TM gap above band 2 of a centred rectangular photonic crystal of square rods, with plane group c2mm

Light in the plane of an infinite crystal obeys −∇²E = (2πν)² εE, for the field perpendicular to the plane, where ν is 1 over the vacuum wavelength. The cell is spanned by perpendicular vectors of lengths 1 and 0.8, with the extra translation (1/2, 1/2). With centres in fractional coordinates, ε = 9 in squares of side 0.22 (parallel to the axes) centred at (0.2, 0) and (0.3, 1/2); and ε = 1 elsewhere. Bound max ν₂(k) and min ν₃(k) over the Brillouin zone.

Bounds, including that on |k|, are rounded outwards (lower ones down, upper ones up). So are the percentages that bound gap/midgap, which come from the printed bounds on ν.

Wave vectors are listed in the reciprocal basis, so exp(2πi G·r) is periodic for integers G = (h, j) with h + j even, and |G|² = h² + 1.5625j². The squares fill f = 4×0.22²/0.8 ≈ 0.2420 of the cell. So ε has mean 2.936 and Fourier coefficients 8 × f F S, where F is the product of sin x/x at x = π × side × each Cartesian component of G, and S is the mean of exp(−2πi G·r) over the centres. These are the first few, with each entry calculated from unrounded values:

G | G² | F | S | coefficient
(1, 1) | 2.5625 | 0.812 | 0.309 | 0.486
(2, 0) | 4 | 0.711 | −0.809 | −1.113
(0, 2) | 6.25 | 0.572 | 1 | 1.107
(2, 2) | 10.25 | 0.406 | −0.809 | −0.636
(3, 1) | 10.5625 | 0.372 | −0.809 | −0.583
(1, 3) | 15.0625 | 0.186 | 0.309 | 0.111
(4, 0) | 16 | 0.133 | 0.309 | 0.080

Write [g] for a function's matrix in the kept plane waves. Ritz's method, with [ε], gives upper bounds. By Cauchy–Schwarz, multiplication by a positive g is at least the operator that is [1/g]⁻¹ on those waves and 0 on the rest. Apply that to g = c − ε, with a constant c > 9. The omitted waves then decouple and see ε = c. So replacing [ε] by c − [1/g]⁻¹ gives lower bounds, so long as each omitted wave has |k + G|² ≥ cν².

For example, at k = (1/2, 1/2) keep the two waves with |k + G|² = 41/64, the next having 169/64. The better standing wave puts 0.2420 + 0.0607 of its square in the squares, so ν₁² ≤ (41/64)/(0.3027×9 + 0.6973×1), or ν₁ ≤ 0.433. For ν = 0.375, c ≈ 18.78, and the replacement's larger eigenvalue is c − 1/(0.3027×0.10225 + 0.6973×0.056243) ≈ 4.529, at most |k|²/ν² ≈ 4.556. So ν₁ ≥ 0.375 there.

Symmetry and time reversal leave 1/4 of the zone, a quadrilateral with corners Γ = (0, 0), (1, 0), (1, 9/50) and (0, 41/50). There |k| ≤ 1.025, so c = (least omitted |G| − 1.025)²/1², rounded down, serves up to ν = 1. Where a coarse search puts the edges:

waves | next G² | c | ν₂ at Γ | ν₃ at (1, 9/50) | time
17 | 15.0625 | 8.15 | ≤ 0.636, no lower bound | ≤ 0.796, no lower bound | 5 ms
41 | 36 | 24.7 | [0.6197, 0.6298] | [0.756, 0.776] | 11 ms
131 | 104 | 84.1 | [0.6276, 0.6290] | [0.7710, 0.7738] | 45 ms
349 | 281 | 247 | [0.62861, 0.62884] | [0.77287, 0.77342] | 0.4 s

With 349 waves, the symmetry points and corners have:

k | vacuum ν² | ν₂ | ν₃
Γ | 0, 41/16 (×4) | [0.628, 0.629] | [0.936, 0.938]
(1/2, 1/2) | 0.64 (×2), 2.64 (×2) | [0.463, 0.464] | [0.909, 0.910]
(1, 0) | 1 (×2), 25/16 (×2) | [0.537, 0.538] | [0.785, 0.787]
(1, 9/50) | 1.05 (×3) | [0.509, 0.510] | [0.772, 0.774]

The quadratic form is convex in k. So on a triangle, the top Ritz value in the centre's two lowest states is greatest at a corner, and bounds ν₂ from above. Five triangles give ν₂ ≤ 0.7070:

corners | its ν there
Γ, (1/2, 9/100), (1/2, 1/2) | 0.6919, 0.5950, 0.5143
Γ, (1/2, 1/2), (0, 41/100) | 0.6890, 0.5183, 0.5781
Γ, (1, 0), (1, 9/50) | 0.7070, 0.5542, 0.5455
(0, 41/100), (1/2, 1/2), (0, 41/50) | 0.5908, 0.4943, 0.5453
(1/2, 9/100), (1, 9/50), (1/2, 1/2) | 0.6115, 0.5457, 0.4805

For ν₃, take the lower-bound form, replace it by its tangent in k at the centre, and add a large penalty, of rank two, on its own two lowest states there. The least eigenvalue is then at most ν₃², and concave in k, so it's least at a corner. Five triangles give ν₃ ≥ 0.7008:

corners | its ν there
Γ, (1/2, 9/100), (1/2, 1/2) | 0.8898, 0.8673, 0.8468
Γ, (1/2, 1/2), (0, 41/100) | 0.8828, 0.8432, 0.8450
Γ, (1, 0), (1, 9/50) | 0.8536, 0.7142, 0.7014
(0, 41/100), (1/2, 1/2), (0, 41/50) | 0.8321, 0.8762, 0.7140
(1/2, 9/100), (1, 9/50), (1/2, 1/2) | 0.8545, 0.7008, 0.8789

Now bisect the worst cell repeatedly, each half keeping its parent's bound if that is better.

triangles | max ν₂ ≤ | min ν₃ ≥ | gap/midgap ≥ | time
2 + 2 | 0.7351 | 0.5455 | not proved | 0.2 s
5 + 5 | 0.7070 | 0.7008 | not proved | 0.6 s
20 + 20 | 0.6327 | 0.7603 | 18.3% | 2.8 s
80 + 80 | 0.6289 | 0.7728 | 20.5% | 11 s

So 0.6289 < ν < 0.7728 has no TM mode. Conversely ν₂ ≥ 0.62861 at Γ and ν₃ ≤ 0.77342 at (1, 9/50), which encloses both edges and limits the ratio to 20.7%. Before rounding, the cutoff's uncertainty in those two levels makes up 94% of the enclosures' combined width. The Ritz states of ν₂ at Γ and ν₃ at (0, 41/50) hold 96% and 60% of their electric energy where ε = 9.

TE modes fill this gap: band 1 runs from 0 at Γ to above 0.725 at (1, 9/50) and band 2 runs from below 0.674 at (1/2, 1/2) to above 0.974 at Γ.

With 143 waves and other sizes:

side | max ν₂ | min ν₃
0.19 | [0.668, 0.672] | [0.851, 0.856]
0.21 | [0.639, 0.642] | [0.797, 0.801]
0.23 | [0.616, 0.619] | [0.743, 0.747]
0.25 | [0.597, 0.600] | [0.692, 0.696]

Raising ε anywhere lowers every frequency, so 0.672 < ν < 0.692 stays free of TM modes even if each side errs independently by up to 0.03.